Sum-rule bounds on the polarizability of H₃CNa

H₃CNa has C–Na in that order along the threefold axis z, and one H in the yz plane. It has C–H = 1.10 Å, C–Na = 2.32 Å and ∠HCNa = 111°. Ĥ is the Coulomb Hamiltonian of 8 electrons (12 more are frozen) in 8 orbitals: 5a₁² 2e⁴ 6a₁² of Hartree–Fock (RHF) in aug-cc-pVDZ, and the 4 virtual combinations spanning their coupled response to an electric field along x. Its rounded integrals define a finite-basis problem, not the continuum one. Energies are in Eh, with totals counted from E(RHF) = −201.419 Eh. The Fock levels are 5a₁ −0.813 (53% on C), 2e −0.449 (53% on C), 6a₁ −0.249 (77% on C), v₁ 0.116 (97% on Na), v₂ 0.236, v₃ 0.328 and v₄ 0.438. Percentages are uncertified weights of orbitals on sets of like atoms and, below, of vectors in excitations i → a of the RHF determinant (only the largest are listed).

ψ is the lowest of 900 ¹A′ states (in Cs). An excited state n, at ω above it, has strength s = |⟨n|X|ψ⟩|², where X sums the electrons' coordinates. Bound α_xx = 2Σs/ω in atomic units, from the sums m_k = Σsωᵏ, which are expectation values in ψ, and a sharp floor under ω. Bounds are rounded outwards. Widths are taken from the printed bounds; other table entries, intermediate steps and diagnostics use unrounded values.

X takes ψ into 864 excited ¹A″ states, as 37% 2e → v₂, 36% 6a₁ → v₁ and 20% 2e → v₃. The lowest (95% 6a₁ → v₁) has ω ≥ Δ = 0.174. Both ψ and Δ come from an untimed diagonalization, and are then verified. The sums are m₀ = 5.91105, m₁ = 2.31554, m₂ = 1.07062 and m₃ = 0.569368. Putting every ω at Δ gives Unsöld's α_xx ≤ 2m₀/Δ = 11.822/0.174 ≈ 68.0. The mean is a₁ = m₁/m₀ = 0.39173, so by convexity α_xx ≥ 11.822/0.39173 ≈ 30.1. With the variance b₁² = m₂/m₀ − a₁² ≈ 0.02767, the worst case is a 2×2 matrix with elements a₁, b₁ and a* that has one level at Δ. That needs a* = 0.174 + 0.02767/(0.39173 − 0.174) ≈ 0.3011, so α_xx ≤ 11.822/(0.39173 − 0.02767/0.3011) ≈ 39.5. From m₃ the true element is a₂ ≈ 0.5253, and 11.822/(0.39173 − 0.02767/0.5253) ≈ 34.8 is a lower bound again. In general the sums through m_2k fix k Lanczos steps, and α_xx = 2m₀/(a₁ − b₁²/(a₂ − b₂²/…)). As the derivatives of 1/ω alternate in sign, this is too low when cut off after a_k (Gauss), and too high when closed by the a* that puts a pole at Δ (Radau):
k | a_k | b_k | a* | α_xx ≥ | ≤ | width/middle
1 | 0.3917 | 0.1663 | 0.3011 | 30.1 | 39.5 | 27%
2 | 0.5253 | 0.3981 | 0.8807 | 34.8 | 38.0 | 8.8%
3 | 1.157 | 0.5277 | 1.180 | 36.88 | 37.72 | 2.3%
4 | 1.602 | 0.6599 | 1.208 | 37.44 | 37.67 | 0.61%
5 | 1.871 | 0.9127 | 1.429 | 37.565 | 37.644 | 0.21%
6 | 2.236 | 1.061 | 1.570 | 37.606 | 37.637 | 0.082%
7 | 2.577 | 1.244 | 1.711 | 37.620 | 37.634 | 0.037%
8 | 3.031 | 1.263 | 1.382 | 37.6257 | 37.6314 | 0.015%

The 8 steps take 7 ms. At k = 2, Gauss puts the rounded strengths 4.057 at 0.279 and 1.854 at 0.638, and Radau 1.815 at 0.174, 4.008 at 0.474 and 0.088 at 1.150. The uncertified spectrum's main lines are 1.71 at 0.175 (95% 6a₁ → v₁), 2.10 at 0.414 (90% 2e → v₂) and 1.53 at 0.505 (89% 2e → v₃). Radau's pole at Δ gives 55% of its bound, and the real level 52% of α_xx. The upper side has 10% of the unrounded slack. The oscillator strengths sum to 2m₁ = 4.63, against 8 active electrons.

For comparison, coupled Hartree–Fock with all electrons and all of aug-cc-pVDZ gives α_xx = 35.0 (uncertified). At a frequency ν < 0.174, 2/ω becomes 1/(ω − ν) + 1/(ω + ν). At k = 8, the ν² coefficient of α_xx lies in [726.6, 729.1], and α_xx(ν) in:
ν | k = 1 | k = 2 | k = 8
0.052 | [30.7, 42.1] | [35.9, 40.2] | [39.760, 39.775]
0.1 | [32.2, 52.4] | [39.2, 49.1] | [48.017, 48.105]
0.16 | [36.2, 178.1] | [49.4, 154.4] | [137.5, 145.5]

Changing C–Na from 2.32 Å, with new orbitals:
C–Na | Δ | m₀ | a₁ | b₁ | α_xx at k = 1 | at k = 8
2.00 Å | 0.187 | 5.785 | 0.4031 | 0.159 | [28.6, 36.2] | [34.5172, 34.5210]
2.70 Å | 0.154 | 6.134 | 0.3735 | 0.180 | [32.8, 46.1] | [44.0239, 44.0278]
3.10 Å | 0.134 | 6.390 | 0.3548 | 0.192 | [36.0, 55.1] | [52.6945, 52.6999]
3.70 Å | 0.111 | 6.789 | 0.3312 | 0.207 | [40.9, 71.2] | [68.2115, 68.2198]

So α_xx rises at each step from 2.00 Å to 3.70 Å.